A sum of squares for a cluster–Ising model on a star with three arms

Each site has a spin ½ with Pauli matrices X, Y, Z, and a string is a product of these. Enclose the lowest eigenvalue E₀ of
  (a) H = −2X₁Z₂Z₃Z₄ − 2Z₁X₂ − 2Z₁X₃ − 3Z₁X₄ + 3Z₁Z₂ + 3Z₁Z₃ + Z₁Z₄
  (b) H = −2X₁Z₂Z₃Z₄ − Z₁X₂ − 4Z₁X₃ − 4Z₁X₄ − 3Y₁Y₂ − 4Y₁Y₃ − 4Y₁Y₄

Bounds are rounded outwards (lower ones down, upper ones up). Unless stated otherwise, percentages come from the rounded numbers as printed.

(a) Giving each term its own lowest eigenvalue, E₀ ≥ −16. The aim is to write the energy as a constant plus squares A†A, whose means cannot be negative. H is unchanged by the site permutation (2 3). Average the ground state over the group that this generates, and write ≃ between operators that then have equal means. Then H ≃ −2X₁Z₂Z₃Z₄ − 4Z₁X₂ − 3Z₁X₄ + 6Z₁Z₂ + Z₁Z₄. In A†A, two strings with real coefficients leave a cross term only if they commute, and a relative factor i reverses that. Take
  A₁ = 3Z₁X₃ − 3X₃X₄ + X₃Z₄
    A₁² = 19 − 18Z₁X₄ + 6Z₁Z₄
  A₂ = 2 − 8X₁Z₂Z₃Z₄ + Z₁X₃ + 6iY₁Z₃Z₄ + 4Y₁Y₂Z₃Z₄
    A₂†A₂ = 121 − 32X₁Z₂Z₃Z₄ + 4Z₁X₃ + 16Y₁Y₂Z₃Z₄ − 16Y₁Z₂Y₃Z₄ + 96Z₁Z₂ − 64Z₁X₂ − 8X₁Y₂Y₃Z₄ ≃ 121 − 32X₁Z₂Z₃Z₄ − 60Z₁X₂ + 96Z₁Z₂ − 8X₁Y₂Y₃Z₄
Let W = 8A₁² + 3A₂†A₂, and compare it with the energy term by term:
operator | coefficient in W | in 48H
X₁Z₂Z₃Z₄ | 3·(−32) = −96 | −96
Z₁X₂ | 3·(−60) = −180 | −192
Z₁X₄ | 8·(−18) = −144 | −144
Z₁Z₂ | 3·96 = 288 | 288
Z₁Z₄ | 8·6 = 48 | 48
X₁Y₂Y₃Z₄ | 3·(−8) = −24 | 0
1 | 8·19 + 3·121 = 515 | 0
So 48H ≃ W − 515 − 12Z₁X₂ + 24X₁Y₂Y₃Z₄. As ⟨W⟩ ≥ 0 and no string's mean exceeds 1 in size, E₀ ≥ (−515 − 12 − 24)/48 = −551/48 ≥ −11.4792.

For an upper bound, start from the state with Z₁X₂ = Z₁X₃ = Z₁X₄ = X₁Z₂Z₃Z₄ = 1. With c = cos θ and s = sin θ, U = exp(iθG/2) has U†PU = cP + i·sPG if P anticommutes with G. Apply U in turn for
  G = Y₃, c₁ = 4/5, s₁ = −3/5
  G = Y₂, c₂ = 4/5, s₂ = −3/5
  G = Y₄, c₃ = 40/41, s₃ = −9/41
Only products of the fixed strings have nonzero means in the starting state, so ⟨X₁Z₂Z₃Z₄⟩ = c₁c₂c₃ = 128/205, ⟨Z₁X₂⟩ = c₂ = 4/5, ⟨Z₁X₃⟩ = c₁ = 4/5, ⟨Z₁X₄⟩ = c₃ = 40/41, ⟨Z₁Z₂⟩ = s₂ = −3/5, ⟨Z₁Z₃⟩ = s₁ = −3/5, ⟨Z₁Z₄⟩ = s₃ = −9/41. This gives ⟨H⟩ = −2·(128/205) − 2·(4/5) − 2·(4/5) − 3·(40/41) + 3·(−3/5) + 3·(−3/5) − 9/41 = −459/41 ≤ −11.1951.

Hence −11.4792 ≤ E₀ ≤ −11.1951, a gap of 2.5% of the trial energy's depth below the spectrum's mean (at 0). Numerically (uncertified) E₀ ≈ −11.2757, so the lower bound has 72% of the slack. Of the unrounded lower bound's slack in the ground state, in shares rounded to add up, the squares in turn hold 8%, 51%, and the leftover terms 41%.

(b) Term by term, E₀ ≥ −22. H is unchanged by the site permutation (3 4). Average the ground state over the group that this generates, and write ≃ between operators that then have equal means. Then H ≃ −2X₁Z₂Z₃Z₄ − Z₁X₂ − 8Z₁X₃ − 3Y₁Y₂ − 8Y₁Y₃. Take
  A₁ = 2 − 10Y₁Y₂ + 6iX₁Y₂X₄ + X₁Z₂ − X₁Z₃ + 6Y₂Y₃ + X₁Z₄
    A₁†A₁ = 179 − 40Y₁Y₂ + 4X₁Z₂ − 4X₁Z₃ + 24Y₂Y₃ + 4X₁Z₄ − 120Z₁X₄ − 20Z₁X₂ − 120Y₁Y₃ + 12X₂X₄ − 12Y₂Y₄ − 2Z₂Z₃ + 2Z₂Z₄ − 2Z₃Z₄ + 12X₁Y₂Y₃Z₄ ≃ 179 − 40Y₁Y₂ + 4X₁Z₂ + 12Y₂Y₃ − 120Z₁X₃ − 20Z₁X₂ − 120Y₁Y₃ + 12X₂X₃ − 2Z₃Z₄ + 12X₁Y₂Y₃Z₄
  A₂ = 6 − 3X₁Z₂Z₃Z₄ + 3iX₁Y₃X₄ − X₁Z₂ − 3X₂X₃ − 3Y₂Y₄
    A₂†A₂ = 73 − 36X₁Z₂Z₃Z₄ − 12X₁Z₂ − 36X₂X₃ − 36Y₂Y₄ + 6Z₃Z₄ − 36X₁Y₂Y₃Z₄ ≃ 73 − 36X₁Z₂Z₃Z₄ − 12X₁Z₂ − 36X₂X₃ − 36Y₂Y₃ + 6Z₃Z₄ − 36X₁Y₂Y₃Z₄
Let W = 3A₁†A₁ + A₂†A₂:
operator | in W | in 45H
X₁Z₂Z₃Z₄ | −36 | −90
Z₁X₂ | 3·(−20) = −60 | −45
Z₁X₃ | 3·(−120) = −360 | −360
Y₁Y₂ | 3·(−40) = −120 | −135
Y₁Y₃ | 3·(−120) = −360 | −360
X₁Z₂ | 3·4 − 12 = 0 | 0
Y₂Y₃ | 3·12 − 36 = 0 | 0
X₂X₃ | 3·12 − 36 = 0 | 0
Z₃Z₄ | 3·(−2) + 6 = 0 | 0
X₁Y₂Y₃Z₄ | 3·12 − 36 = 0 | 0
1 | 3·179 + 73 = 610 | 0
So 45H ≃ W − 610 − 54X₁Z₂Z₃Z₄ + 15Z₁X₂ − 15Y₁Y₂. Thus E₀ ≥ (−610 − 54 − 15 − 15)/45 = −694/45 ≥ −15.4223.

For an upper bound, start from the state with Y₁Y₂ = Y₁Y₃ = X₁Z₂Z₃Z₄ = Y₁Y₄ = 1. Apply U in turn for
  G = X₁Y₂X₄, c₁ = 15/17, s₁ = −8/17
  G = X₁X₃Y₄, c₂ = 15/17, s₂ = −8/17
Then ⟨X₁Z₂Z₃Z₄⟩ = 1, ⟨Z₁X₂⟩ = −s₁s₂ = −64/289, ⟨Z₁X₃⟩ = −s₂ = 8/17, ⟨Z₁X₄⟩ = −s₁ = 8/17, ⟨Y₁Y₂⟩ = c₁c₂ = 225/289, ⟨Y₁Y₃⟩ = c₁ = 15/17, ⟨Y₁Y₄⟩ = c₂ = 15/17. This gives ⟨H⟩ = −2 + 64/289 − 4·(8/17) − 4·(8/17) − 3·(225/289) − 4·(15/17) − 4·(15/17) = −4317/289 ≤ −14.9377.

Hence −15.4223 ≤ E₀ ≤ −14.9377, a gap of 3.2% of the trial energy's depth below the spectrum's mean (at 0). Numerically E₀ ≈ −14.9385, so the lower bound has over 99% of the slack. The squares hold 7%, 23%, and the leftover terms 70%.